Boundary terms in a cluster bound for the ionic t–V model on the sawtooth chain at n = 1/6

Spinless fermions move on an infinite one-dimensional lattice with sites A and B in each cell. Each cell's bonds, with the far end's cell offset in brackets, are of two types:
  α (base): A–A(1), with t = 1
  β (teeth): A–B, B–A(1), with t = 1.5
Coordination numbers are 4 for A, and 2 for B.

  H = Σ_bonds [−t T_ij + V n_i n_j] + Σ_sites ε n_i,

with T_ij = c†_i c_j + h.c. and n_i = c†_i c_i. Here V = 1.5; ε = 1 on A; ε = −1 on B. There are n = 1/6 fermions per site, or 1/3 per cell, and e is the ground-state energy per site.

Take the cluster A0 B0 A1 B1 A2 B2 A3 B3 A4, with sites numbered 1 to 9 in that order. Sites are named by position, so B1 is site B of cell 1. Which equalities between the means of equivalent operators raise its lower bound on e most, starting from equal weights?

Bounds are rounded outwards (lower ones down, upper ones up). Gaps and percentages come from the printed numbers.

Averaging a ground state over the lattice's symmetries keeps its energy and gives equivalent terms equal means. So if a cluster operator h has the same total coefficient, for each type of term, as one cell of H − μ Σ n_i, then 2e − (1/3)μ = ⟨h⟩, which is at least the lowest level λ of h over all sectors of particle number. Each bound has its own best μ, and a cluster's means refer to a mixture of the lowest states of h with the right density. The cluster has the bonds α 13 35 57 79, β 12 23 34 45 56 67 78 89. Equal weights give
  h = −0.25(T_13 + T_35 + T_57 + T_79) − 0.375(T_12 + T_23 + T_34 + T_45 + T_56 + T_67 + T_78 + T_89) + 0.375(n_1 n_2 + n_1 n_3 + n_2 n_3 + n_3 n_4 + n_3 n_5 + n_4 n_5 + n_5 n_6 + n_5 n_7 + n_6 n_7 + n_7 n_8 + n_7 n_9 + n_8 n_9) + 0.2(n_1 + n_3 + n_5 + n_7 + n_9) − 0.25(n_2 + n_4 + n_6 + n_8) − μ[0.2(n_1 + n_3 + n_5 + n_7 + n_9) + 0.25(n_2 + n_4 + n_6 + n_8)],
and e ≥ −0.6513 at μ ≈ −3.20. The largest sector has 126 states. Some of the means that should agree are (uncertified)
  n_1 0.083, n_3 0.212, n_5 0.183;
  T_13 0.257, T_35 0.321;
  T_12 0.244, T_23 0.378, T_34 0.381, T_45 0.330.

Upper bounds come from trial states. Uncorrelated sites, filled at random so as to minimize just the on-site terms, have energy −1/6. A Hartree–Fock state with about equal densities on equivalent sites gives e ≤ −0.6077. A matrix-product state of bond dimension 16 gives e ≤ −0.6093. A gap is the distance from a lower bound to −0.6093, relative to the energy −1/6 + 0.6093 ≈ 0.4426 gained over the uncorrelated sites.

If operators F and G are equivalent in the lattice, a multiple of F − G may be added to h, and the best one forces ⟨F⟩ = ⟨G⟩. Below, operators are averaged over the permutations generated by (1 9)(2 8)(3 7)(4 6). For the five types of operator whose means disagree most, among simple ones on up to three orbitals, imposing just the most violated relation gives
  T_34 − T_12, with mean 0.137: e ≥ −0.6460;
  n_3 − n_1, with mean 0.129: e ≥ −0.6335;
  T_24 − T_46, with mean 0.082: e ≥ −0.6498;
  T_35 − T_13, with mean 0.064: e ≥ −0.6493;
  n_3 T_78 − n_1 T_56, with mean 0.060: e ≥ −0.6421.
Each step below makes such trials and keeps the best, reoptimizing all coefficients. An arrow is a translation, and ~ another symmetry.
step | F | G | their sites | ⟨F⟩, ⟨G⟩ before | both after | lower bound | its rise as a share of the starting gap
1 | n_3 | n_1 | A1 → A0 | 0.212, 0.083 | 0.150 | −0.6335 | 42%
2 | T_15 | T_37 | A0 A2 → A1 A3 | 0.220, 0.127 | 0.188 | −0.6286 | 12%
3 | n_2 | n_4 | B0 → B1 | 0.199, 0.157 | 0.178 | −0.6279 | 1.7%
4 | T_12 | T_23 | A0 B0 ~ B0 A1 | 0.328, 0.306 | 0.321 | −0.6254 | 6.0%
5 | T_27 | T_16 | B0 A3 ~ A0 B2 | 0.106, 0.080 | 0.098 | −0.6247 | 1.7%
6 | n_4 T_79 | n_2 T_57 | B1 A3 A4 → B0 A2 A3 | 0.038, 0.035 | 0.036 | −0.6246 | 0.2%
7 | T_35 | T_13 | A1 A2 → A0 A1 | 0.274, 0.267 | 0.271 | −0.6246 | 0%

At step 4 the largest mismatch, 0.033 between T_14 and T_25, would have gained 0.0006, against 0.0025 for the one kept. Steps 2, 5 and 6 bring in operators that h did not contain. Rounded to three decimals, the final certificate, at μ = −3.047, adds to h
  1.359(n_3 − n_1) + 0.28(T_15 − T_37) + 0.089(n_2 − n_4) + 0.662(T_12 − T_23) + 0.095(T_27 − T_16) + 0.122(n_4 T_79 − n_2 T_57) + 0.019(T_35 − T_13).
With 0, 1, 2, … fermions the lowest levels are about 0.00, −0.233, −0.234, −0.10, 0.38, 1.14, 1.95, 3.86, 7.00, 10.59. The proved minimum gives e ≥ [−0.2337 − 3.047 × 1/3]/2 ≥ −0.6247. A separate certificate, not shown, has less rounded coefficients, and its own minimum over all particle numbers gives −0.6246.

Optimizing the weights of H's terms imposes 11 relations and gives −0.6245. Whole families add next to nothing to that. The trials were of T_ij, n_i n_j, n_k T_ij and n_k n_i n_j, alone and in combination.

The gap 0.0152 of the best bound splits among the terms of H by the difference of their uncertified means:
term | coefficient per site | mean in the bound | in the best trial state | part of the gap
n_i on A | 0.5 | 0.1558 | 0.1528 | −0.0015
n_i on B | −0.5 | 0.1776 | 0.1805 | −0.0015
T_ij on α bonds | −0.5 | 0.2713 | 0.2544 | 0.0085
n_i n_j on α bonds | 0.75 | 0.0040 | 0.0050 | 0.0008
T_ij on β bonds | −1.5 | 0.3217 | 0.3163 | 0.0081
n_i n_j on β bonds | 1.5 | 0.0011 | 0.0016 | 0.0008

Result: −0.6245 ≤ e ≤ −0.6093, a gap of 3.4%. The lower bound comes from optimizing the weights of H's terms, by a separate certificate that is not shown.